Entropy of a five-state model with exclusions on the square lattice

Each site of the infinite square lattice is in one of the states a, b, c, d, e. Nearest neighbours must form one of the pairs aa, ab, ac, bd, de, in either order. All allowed configurations have weight 1. Bound κ = lim Z^(1/N), where Z sums these weights on a rectangle of N sites with free boundaries. The entropy per site is ln κ.

Bounds are rounded outwards (lower ones down, upper ones up), and the gaps between them come from the printed numbers.

Let λₙ and μₙ be the growth factors of Z per row on an open strip and on a cylinder, with rows of n sites. Building Z column by column instead uses a matrix S that is symmetric, because the weights are mirror symmetric. Rayleigh's principle for S, with half of a strip as trial vector, gives κ^(n−m) ≥ λₙ/λₘ for odd m < n, and tr Sⁿ gives κⁿ ≤ μₙ for even n (Calkin–Wilf).

Each growth factor is the top eigenvalue of a transfer matrix T. Rows equivalent under spatial symmetry form one class. Entry (i, j) sums the weights of all rows of class j that can follow one of class i. Rows that are forbidden, or that nothing can follow, are left out.

Strip of 1, on a, b, c, d, e: T = [1 1 1 0 0; 1 0 0 1 0; 1 0 0 0 0; 0 1 0 0 1; 0 0 0 1 0] has the characteristic factor x⁴ − x³ − 4x² + 2x + 3, so λ₁ ≈ 2.1268.
Strip of 2, on aa, ab, ac, bd, de: T = [1 2 2 0 0; 1 1 1 1 0; 1 1 1 0 0; 0 1 0 1 1; 0 0 0 1 1] maps (36, 26, 23, 11, 4) to (134, 96, 85, 41, 15), so 96/26 ≤ λ₂ ≤ 15/4. Numerically, λ₂ ≈ 3.7056. Closing it changes nothing, so μ₂ = λ₂.
Strip of 3, on aaa, aab, aac, aba, abd, aca, bab, bac, bdb, bde, cac, dbd, ded, ede: T = [1 2 2 1 0 1 1 2 0 0 1 0 0 0; 1 1 1 1 1 1 0 0 0 0 0 0 0 0; 1 1 1 1 0 1 0 0 0 0 0 0 0 0; 1 2 2 0 0 0 1 2 1 0 1 0 0 0; 0 1 0 0 0 0 1 1 1 1 0 0 0 0; 1 2 2 0 0 0 1 2 0 0 1 0 0 0; 1 0 0 1 2 1 0 0 0 0 0 1 0 0; 1 0 0 1 1 1 0 0 0 0 0 0 0 0; 0 0 0 1 2 0 0 0 0 0 0 1 1 0; 0 0 0 0 1 0 0 0 0 0 0 1 1 0; 1 0 0 1 0 1 0 0 0 0 0 0 0 0; 0 0 0 0 0 0 1 0 1 2 0 0 0 1; 0 0 0 0 0 0 0 0 1 2 0 0 0 1; 0 0 0 0 0 0 0 0 0 0 0 1 1 0] maps (197, 119, 111, 157, 54, 151, 97, 84, 46, 14, 76, 27, 12, 6) to (1306, 789, 735, 1044, 360, 998, 640, 559, 304, 93, 505, 177, 80, 39), so 39/6 ≤ λ₃ ≤ 80/12. Numerically, λ₃ ≈ 6.6303.
Cylinder of 3, on aaa, aab, aac: T = [1 3 3; 1 2 2; 1 2 2] has the characteristic factor x² − 5x − 2, so μ₃ = (5 + √33)/2 ≈ 5.3723.
Cylinder of 4, on aaaa, aaab, aaac, abab, abac, abdb, acac, bdbd, bded, dede: T = [1 4 4 2 4 0 2 0 0 0; 1 3 3 1 2 1 1 0 0 0; 1 3 3 1 2 0 1 0 0 0; 1 2 2 1 2 2 1 1 0 0; 1 2 2 1 2 1 1 0 0 0; 0 1 0 1 1 2 0 1 1 0; 1 2 2 1 2 0 1 0 0 0; 0 0 0 1 0 2 0 1 2 1; 0 0 0 0 0 1 0 1 2 1; 0 0 0 0 0 0 0 1 2 1] maps (50, 34, 33, 30, 28, 11, 27, 6, 2, 1) to (544, 375, 364, 325, 308, 122, 297, 63, 22, 11), so 63/6 ≤ μ₄ ≤ 122/11. Numerically, μ₄ ≈ 10.983.

Each eigenvalue lies between a Rayleigh quotient and the largest ratio (Tv)ᵢ/vᵢ of a positive vector (Collatz–Wielandt), and what follows uses those enclosures unrounded, or the exact values. The table takes the best m, and gives the least gap so far in ln κ over the entropy, Δ ≈ 0.589 per site. The time at n = 5 includes finding μ₅.
n | m | κ ≥ | κ ≤ | gap/Δ | time
2 | 1 | 1.7423 | 1.9250 | 17% | <0.01 s
3 | 1 | 1.7656 | – | 15% | <0.01 s
4 | 3 | 1.7982 | 1.8205 | 2.1% | 0.02 s
5 | 3 | 1.7995 | – | 2.0% | 0.09 s
6 | 5 | 1.8013 | 1.8072 | 0.56% | 0.4 s
7 | 5 | 1.8014 | – | 0.55% | 0.5 s
8 | 7 | 1.8016 | 1.8037 | 0.20% | 13 s

Parity matters here: μ₃^(1/3) = 1.751 is below κ.

Altogether 0.5886 ≤ ln κ ≤ 0.5899. With activities exp(∓0.1) for state a, μ₈ gives κ ≤ 1.6839 and κ ≤ 1.9352. By convexity, with κ ≥ 1.8016, its share ρ of the sites obeys 0.675 ≤ ρ ≤ 0.716.